Ground-state bootstrap of a chain of quartic oscillators

On the whole of ℝ³, with ħ = 1, H = ½(p_x² + p_y² + p_z²) + V and
  V = 0.25(x⁴ + y⁴ + z⁴) + 0.25(x − y)² + y²z².
Bound the ground energy E₀ on both sides.

Bounds, including derived ones, are rounded outwards (lower ones down, upper ones up). Widths and growth factors come from the printed numbers, and keep two significant digits.

Expanded, V = 0.25x⁴ + 0.25y⁴ + y²z² + 0.25z⁴ + 0.25x² − 0.5xy + 0.25y². The ground state is invariant under z → −z and (x, y) → (−x, −y). The partial derivatives of V are
  V_x = x³ + 0.5x − 0.5y
  V_y = y³ + 2yz² − 0.5x + 0.5y
  V_z = 2y²z + z³
Stationarity, ⟨[H, O]⟩ = 0, gives
  O = xp_x: ⟨p_x²⟩ = ⟨x⁴⟩ + 0.5⟨x²⟩ − 0.5⟨xy⟩
  O = yp_y: ⟨p_y²⟩ = ⟨y⁴⟩ + 2⟨y²z²⟩ − 0.5⟨xy⟩ + 0.5⟨y²⟩
  O = zp_z: ⟨p_z²⟩ = 2⟨y²z²⟩ + ⟨z⁴⟩
  O = xp_y − yp_x: −⟨x³y⟩ + ⟨xy³⟩ + 2⟨xyz²⟩ − 0.5⟨x²⟩ + 0.5⟨y²⟩ = 0
So E₀ = ⟨ε⟩, with ε = 0.75x⁴ + 0.75y⁴ + 3y²z² + 0.75z⁴ + 0.5x² − xy + 0.5y².

Every state has ⟨O†O⟩ ≥ 0, and the ground state also has ⟨O†[H, O]⟩ ≥ 0, as O cannot lower its energy. For O = ∂_x + W, with a polynomial W, these are ⟨P⟩ ≥ 0 and ⟨N⟩ ≥ 0, where
  P = xV_x + W² − W_x, N = ½V_xx − 2WV_x + 0.5|∇W|², and likewise in the other variables.

From below:
  O = ∂_x + x − 0.2y: P₁ = x⁴ + 1.5x² − 0.9xy + 0.04y² − 1
  O = ∂_y − 0.2x + 1.2y: P₂ = y⁴ + 2y²z² + 0.04x² − 0.98xy + 1.94y² − 1.2
  O = ∂_z + z: P₃ = 2y²z² + z⁴ + z² − 1
  ε − 0.5P₁ − 0.5P₂ − 0.5P₃ = 0.25x⁴ + 0.25y⁴ + y²z² + 0.25z⁴ − 0.27x² − 0.06xy − 0.49y² − 0.5z² + 1.6
This equals 1.23 + 0.52y²z² + vᵀGv, where the positive pivots of G's Gaussian elimination show that it is a sum of squares:
  v = (z², y², xy, x², 1), G = [0.25, 0.24, 0, 0, −0.25; 0.24, 0.25, 0, −0.02, −0.245; 0, 0, 0.04, 0, −0.03; 0, −0.02, 0, 0.25, −0.135; −0.25, −0.245, −0.03, −0.135, 0.37], pivots ≈ 0.25, 0.020, 0.040, 0.23, 0.011
Hence E₀ ≥ 1.23.

From above:
  O = ∂_x + 1.7x: N₄ = −3.4x⁴ − 0.2x² + 1.7xy + 1.695
  O = ∂_y + 1.9y: N₅ = −3.8y⁴ − 7.6y²z² + 1.9xy − 0.4y² + z² + 2.055
  O = ∂_z + 1.8z: N₆ = −7.2y²z² − 3.6z⁴ + y² + 1.5z² + 1.62
  −ε − 0.3N₄ − 0.3N₅ − 0.3N₆ = 0.27x⁴ + 0.39y⁴ + 1.44y²z² + 0.33z⁴ − 0.44x² − 0.08xy − 0.68y² − 0.75z² − 1.611
This equals −2.25 + 0.76y²z² + vᵀGv:
  v = (z², y², xy, x², 1), G = [0.33, 0.34, 0, 0, −0.375; 0.34, 0.39, 0, −0.06, −0.34; 0, 0, 0.12, 0, −0.04; 0, −0.06, 0, 0.27, −0.22; −0.375, −0.34, −0.04, −0.22, 0.639], pivots ≈ 0.33, 0.040, 0.12, 0.18, 0.020
Hence E₀ ≤ 2.25.

Give weight 1 to x, y and z and weight 2 to each momentum. Both conditions, for all O up to a total weight, and stationarity, for products of two such O, form a semidefinite program in the moments. Its least and greatest ⟨H⟩ bound E₀, and its duals are checked exactly. The width between the bounds is relative to the zero-point energy, E₀ − min V ≈ 1.61.

constraints | free moments | lower | upper | width | seconds
⟨V⟩ with position moments only | 13 | 0 | none | — | 0.03
weight 2, without ⟨O†[H, O]⟩ ≥ 0 | 12 | 1.27 | none | — | 0.04
weight 2 (13 operators) | 12 | 1.27 | 2.13 | 0.53 | 0.06
weight 3 (32 operators) | 32 | 1.6028 | 1.640 | 0.023 | 0.1
weight 4 (71 operators) | 65 | 1.605450 | 1.60592 | 2.9×10⁻⁴ | 1
weight 5 (140 operators) | 129 | 1.60546272 | 1.60546326 | 3.4×10⁻⁷ | 8
weight 6 (259 operators) | 225 | 1.60546274 | 1.60546275 | 6.2×10⁻⁹ | 89

Trial states give E₀ ≤ 1.626 (Hartree product) and E₀ ≤ 1.60546275 (24 oscillator states a variable). The bootstrap's upper bound passes the first at weight 4.

With constraints left out at weight 4, each bound's distance from the opposite end of the best interval, [1.60546274, 1.60546275], grows by the factor in brackets:

restriction | lower | upper
no product of two momenta | 1.605364 (×7.7) | 1.60596 (×1.1)
no O above weight 2 mixes variables | 1.5965 (×700) | 1.646 (×89)
⟨O†O⟩ only without momenta | 1.39 (×17000) | 1.679 (×160)
⟨O†O⟩ only to weight 3 | 1.6030 (×190) | 1.6149 (×21)
no O of weight 4 acts on z | 1.6044 (×83) | 1.627 (×47)

The same constraints bound other means. The further columns are uncertified.

mean of | certified at weight 4 | a loose optimum at weight 2, without ⟨O†[H, O]⟩ ≥ 0 | Hartree product state
x² | [0.40662, 0.40719] | 0.53 | 0.40
y² | [0.34977, 0.35043] | 0.44 | 0.34
z² | [0.38588, 0.38678] | 0.51 | 0.38
xy | [0.05159, 0.05197] | 0.10 | 0 within 10⁻⁴
y²z² | [0.11977, 0.12042] | 0 within 10⁻⁴ | 0.13
x²z² | [0.1563, 0.1574] | 0.27 | 0.15
x⁴ | [0.45677, 0.45726] | 0.28 | 0.44
p_x² | [0.63446, 0.63468] | 0.49 | 0.64

The covariance of x and y is in [0.05159, 0.05197], so they are correlated. O = x + 0.55y − 0.05x³ − 0.01x²y − 0.01xy² has zero mean, ⟨O[H, O]⟩ ≤ 0.5886 and ⟨O²⟩ ≥ 0.5164, so E₁ − E₀ ≤ 1.140 (diagonalization gives 1.135). The variance of z is at least 0.385, so the dipole sum rule makes its polarizability at least 4 × 0.385² ≥ 0.592.